Weighted clusters for the spin-1/2 ring-exchange model on the frustrated bilayer J₁–J₂ square lattice, J = (1, 1, 1, 1, 1), K = 0.3

Spins 1/2 sit on the infinite frustrated bilayer J₁–J₂ square lattice. Its 2D cell has two sites (A1, A2), and A1(1,0) is A1 shifted by (1,0) cells. Each cell's 17 bonds form five symmetry classes:
class 1, J₁ = 1: A1–A1(1,0), A1–A1(0,1), A2–A2(1,0), A2–A2(0,1) (in a layer, making separate nets)
class 2, J₂ = 1: A1–A1(1,1), A1–A1(1,−1), A2–A2(1,1), A2–A2(1,−1) (in a layer, making separate nets)
class 3, J₃ = 1: A1–A2 (rungs, making dimers)
class 4, J₄ = 1: A1–A2(1,0), A1–A2(−1,0), A1–A2(0,1), A1–A2(0,−1) (diagonals between the layers, making separate nets)
class 5, J₅ = 1: A1–A2(1,1), A1–A2(1,−1), A1–A2(−1,1), A1–A2(−1,−1) (diagonals between the layers, making separate nets)
H = Σ J Sᵢ·Sⱼ + K Σ R counts each bond once, with K = 0.3 and ħ = 1. Each cell has a term R on the rings A1–A1(1,−1)–A2(0,−2)–A2(−1,−1), A1–A1(1,−1)–A2(2,0)–A2(1,1), A1–A1(1,1)–A2(0,2)–A2(−1,1) and A1–A1(1,1)–A2(2,0)–A2(1,−1). It is the cyclic permutation of the four spins plus its inverse. Bound the ground-state energy per site, e.

Bounds are rounded outwards (lower ones down, upper ones up), and a tiny safety margin can shift even round values. Gaps and percentages come from the printed numbers.

Let c₁, c₂, c₃, c₄, c₅ be the means of ⟨S·S⟩ over each class and r that of ⟨R⟩ over the rings. Then e = 2c₁ + 2c₂ + 0.5 c₃ + 2c₄ + 2c₅ + 0.6 r. One bond has S·S = −3/4, 1/4 at total spin 0, 1, with levels −0.75, 0.25. R lies between −2 and 2. Term by term, e ≥ −(17/2) × 0.75 − 2 × 0.6 = −7.5750.

Any state bounds e from above. These repeat a unit along the given cell vectors, perhaps with commuting or disjoint gates on top, so that interval arithmetic can evaluate them on the infinite lattice.
optimized unit | repeated by | e ≤
four unentangled spins | (1,0) (0,2) | −0.875 + 10⁻⁶
one 16-site cluster | (2,2) (2,−2) | −0.9835
one 16-site cluster joined by four 4-site gates | (2,2) (2,−2) | −1.0126

For Anderson's cluster bound, spread one cell's total couplings, 4 for c₁, 4 for c₂, 1 for c₃, 4 for c₄, 4 for c₅ and 1.2 for r, over the matching terms in a cluster, to make an operator W. Averaged over its symmetry copies, ⟨W⟩ = 2e in the ground state, so e ≥ λ/2 for its lowest eigenvalue λ. The weights can be tuned, and other terms added with weights that cancel over equivalent places, since neither changes that average. These are five of 38 clusters tried with tuned weights, each the best trade-off of bound and simplicity in its size range, except IV, picked as a weaker contrast:
I, a triangle with five of its 21 neighbours: A1, A2, A2(1,0), A1(−1,0), A2(0,1), A2(0,−1), A1(0,1), A1(0,−1)
II, a class-3 bond with eight of its 16 neighbours: A1, A2, A1(1,0), A1(−1,0), A1(0,1), A1(0,−1), A2(1,0), A2(−1,0), A2(0,1), A2(0,−1)
III, a 7-site simplex with six of its 25 neighbours: A1, A2, A1(1,0), A1(0,−1), A2(1,0), A2(0,−1), A1(1,−1), A1(−1,0), A1(0,1), A2(−1,0), A2(0,1), A1(1,1), A1(−1,−1)
IV, A1 with twelve of its 17 neighbours: A1, A1(1,0), A1(−1,0), A1(0,1), A1(0,−1), A2(1,0), A2(−1,0), A2(0,1), A2(0,−1), A1(1,1), A1(1,−1), A1(−1,1), A1(−1,−1)
V, a tetrahedron with twelve of its 24 neighbours: A1, A2, A1(1,1), A2(1,1), A1(1,0), A1(0,1), A2(1,0), A2(0,1), A1(−1,0), A1(0,−1), A2(−1,0), A2(0,−1), A1(2,1), A1(1,2), A2(2,1), A2(1,2)

The table has certified lower bounds on e, with the number of free weights in brackets. The gap is from a row's best bound to the best trial state's energy, relative to 1.1626, that state's depth below the infinite-temperature energy 0.15.
cluster | sites | bonds by class | equal weights | tuned weights | added pair terms | added four-site terms | gap | seconds
I | 8 | 6+4+3+6+4 | −2.4084 | −2.3251 (3) | −2.3251 (4) | −2.3251 (14) | 113% | 0.2
II | 10 | 8+8+5+8+8 | −1.8713 | −1.8621 (1) | none free | none free | 73% | 0.4
III | 13 | 14+11+5+14+11 | −1.7659 | −1.6603 (28) | −1.6583 (35) | not run | 56% | 3
IV | 13 | 12+12+4+12+8 | −1.7126 | −1.6769 (4) | −1.6648 (6) | −1.6466 (42) | 55% | 2
V | 16 | 16+16+8+16+16 | −1.5762 | −1.4489 (11) | none free | not run | 38% | 9
On V, tuned weights close 23% of the gap from −1.5762 and added pair terms none.

Number the sites of IV from 1 to 13. Each row's terms share its weight evenly.
for | terms | equal weight | mean in a ground state of that W | tuned weight
c₁ | 1–2, 1–3, 1–4, 1–5 | 4/3 | −0.004 | 3.1
c₁ | 2–10, 2–11, 3–12, 3–13, 4–10, 4–12, 5–11, 5–13 | 8/3 | −0.019 | 0.9
c₂ | 1–10, 1–11, 1–12, 1–13 | 4/3 | −0.368 | 1
c₂ | 2–4, 2–5, 3–4, 3–5 | 4/3 | −0.259 | 1.5
c₂ | 6–8, 6–9, 7–8, 7–9 | 4/3 | −0.259 | 1.5
c₃ | 2–6, 3–7, 4–8, 5–9 | 1 | 0.060 | 1
c₄ | 1–6, 1–7, 1–8, 1–9 | 4/3 | −0.004 | 3.1
c₄ | 6–10, 6–11, 7–12, 7–13, 8–10, 8–12, 9–11, 9–13 | 8/3 | −0.019 | 0.9
c₅ | 2–8, 2–9, 3–8, 3–9, 4–6, 4–7, 5–6, 5–7 | 4 | −0.295 | 4
r | 3–4–6–9, 3–5–6–8, 4–2–9–7, 5–2–8–7 | 1.2 | −0.846 | 1.2
Equal weights let c₂ be −0.368 on 1–10 but −0.259 on the equivalent 6–8. Tuning gives these two terms the weights 0.25 and 0.38, and both means become −0.247 in a mixture of the tuned W's lowest states. For total Sᶻ = 1/2, 3/2, 5/2, 7/2, 9/2, W's lowest levels are −3.3538, −3.3538, −3.3065, −3.2324, −1.1758, and no other sector goes below the least of them. With these rounded weights, interval Cholesky factorization proves W ≥ −3.3539, so e ≥ −1.6770. The table's −1.6769 comes from a separate certificate, with the weights tuned to seven decimals.

That optimum still tells apart operators that the lattice makes equivalent. Added terms equalize the set below.
added terms | mean beforehand | weight
S·S on 2–3, 4–5 | 0.115 | −0.12
S·S on 6–7, 8–9 | 0.115 | −0.12
S·S on 10–11, 10–12, 11–13, 12–13 | 0.247 | 0.24
The ten earlier weights are now 2.47, 1.53, 1.02, 1.49, 1.49, 1, 2.47, 1.53, 4, 1.2. With this rounding, W ≥ −3.3304, so e ≥ −1.6652, a gain of 0.0118. The table's −1.6648 comes from a separate certificate, with the weights tuned to seven decimals.

The best lower bound is the table's entry for V with tuned weights, whose certificate isn't printed. So −1.4489 ≤ e ≤ −1.0126, which is 0.1376 to 0.5739 below the unentangled state's −0.875. Diagonalizing 20 sites with periods (3,−1) (1,3) gives an uncertified −0.9479, which the upper bound rules out for the infinite lattice.
uncertified mean | optimum of cluster V | best trial state | difference × coefficient in e
c₁ | −0.0925 | −0.0154 | 0.1542
c₂ | −0.1980 | −0.2595 | −0.1230
c₃ | 0.1863 | 0.2392 | 0.0265
c₄ | −0.0925 | −0.0205 | 0.1440
c₅ | −0.1980 | −0.2595 | −0.1230
r | −0.6332 | −0.0370 | 0.3577
The last column adds up to 0.4364, which differs from cluster V's gap of 0.4363 owing to rounding.

Retuning cluster III, without added terms, at other values of K gives these bounds, beside some of its uncertified means:
K | e ≥ | r
−0.3 | −2.1291 | 1.77
−0.1 | −1.5269 | 0.99
0.1 | −1.4024 | −0.29
0.5 | −2.1187 | −1.54
0.7 | −2.8089 | −1.99
1.1 | −4.4056 | −2.00
Used as a trial state at another K, the original ground state has energy e + (2r)(K − 0.3), which can't be below that row's bound. Since e ≤ −1.0126, K = −0.1 gives r ≤ (−1.5269 + 1.0126)/(−0.8) ≤ 0.643.